Driven two-photon Jaynes–Cummings model: lowest level of a sector

A doublet (σz = ±1, σ₊ = σ₋† = |↑⟩⟨↓|) couples to an untruncated oscillator a. In units of a's quantum,
H = a†a + 0.1σz + 0.25(a²σ₊ + a†²σ₋) + (σ₊ + σ₋).
Enclose the lowest energy E among the states that H connects to |0,↓⟩ (no quanta).

Bounds are rounded outwards (lower ones down, upper ones up). Gaps, misses and percentage errors come from the printed numbers.

a²σ₊ annihilates |0,↓⟩, and σ₊ and a†²σ₋ alternately generate |0,↓⟩, |0,↑⟩, |2,↓⟩, |2,↑⟩, |4,↓⟩, …. In this chain d(n) = ⟨n|H|n⟩ and β(n) = ⟨n−1|H|n⟩², counting sites from 0.
|2j,↓⟩: d(2j) = 2j − 0.1, β(2j) = 0.0625(2j)(2j−1).
|2j,↑⟩: d(2j+1) = 2j + 0.1, β(2j+1) = 1.
Thus d = −0.1, 0.1, 1.9, 2.1, 3.9, 4.1, 5.9, 6.1, … and β = 0, 1, 0.125, 1, 0.75, 1, 1.875, 1, ….

For any weight q > 0, a link can lower the energy by at most qψ(n)² + (β/q)ψ(n−1)², by a completed square. So H ≥ diag R, with R(n) = d(n) − q(n) − β(n+1)/q(n+1) and q(0) = 0. The weights q(2j) = 2j and q(2j+1) = 1 give
R(2j) = 2j − 0.1 − 2j − 1 = −1.1,
R(2j+1) = 2j + 0.1 − 1 − 0.0625(2j+1) = 1.875j − 0.9625.
So R = −1.1, −0.9625, −1.1, 0.9125, −1.1, … and E ≥ R(0) = −1.1.

Now keep sites 0 to 3 exact. For the tail, q(2j) = 0.625(2j) and q(2j+1) = 2.5 give
R(2j) = 2j − 0.1 − 0.625(2j) − 0.4 = 0.75j − 0.5,
R(2j+1) = 2j + 0.1 − 2.5 − 0.1(2j+1) = 1.8j − 2.5.
Beyond site 3, R(n) ≥ R(4) = 1 ≥ x = −1.028, so there the pivots of H − x, eliminated inwards by p(n) = d(n) − x − β(n+1)/p(n+1), are at least q(n). From q(4) = 2.5, rounding down:
p(3): 3.128 − 0.75/2.5 → 2.828
p(2): 2.928 − 1/2.828 → 2.574
p(1): 1.128 − 0.125/2.574 → 1.079
p(0): 0.928 − 1/1.079 → 0.001
All are positive, so E ≥ −1.028. The state ψ = (20, −19, 3, −1) has Σψ² = 771 and Σdψ² = −40 + 36.1 + 17.1 + 2.1 = 15.3, and the links subtract 2(380√1 + 57√0.125 + 3√1) ≥ 806.3, so ⟨H⟩ ≤ (15.3 − 806.3)/771 ≤ −1.025.

The coupling lowers the level by S = d(0) − E ≈ 0.927. Each row is a separate certificate, whose pivots keep more digits than the worked ones.
last site kept | lower (pivots) | upper (chain cut there) | gap/S | time
1 | −1.052 | −1.004 | 0.052 | 3 ms
2 | −1.0276 | −1.0244 | 0.0035 | 2 ms
3 | −1.02715 | −1.02685 | 3.2e-4 | 2 ms
4 | −1.027011 | −1.026997 | 1.5e-5 | 2 ms
5 | −1.02700471 | −1.02700401 | 7.6e-7 | 3 ms
6 | −1.027004396 | −1.027004372 | 2.6e-8 | 3 ms

The bound −1.1 misses by 7.9% of S, of which 89% is ⟨R⟩ − R(0) and 11% the dropped squares. Uncertified, ⟨a†a⟩ ≈ 0.0191 and ⟨σz⟩ ≈ −0.083.

Second-order perturbation theory about site 0 gives −0.1 − 1/0.2 ≈ −5.100, which is too low by 439% of S. Fourth order adds (1/0.2²)(1/0.2 − 0.125/2) ≈ 123.438, and the sum, 118.338, is too high by 12876% of S.

With the couplings scaled by λ, new round weights, and the miss and S taken from each row's upper bound:
λ | bound from the least R | E | its miss/S
0.25 | −0.3500 | [−0.2705, −0.2704] | 47%
0.5 | −0.5500 | [−0.5154, −0.5153] | 8.4%
1.5 | −1.6000 | [−1.5516, −1.5515] | 3.3%
2 | −2.1500 | [−2.0869, −2.0868] | 3.2%
3 | −3.463 | [−3.198, −3.197] | 8.6%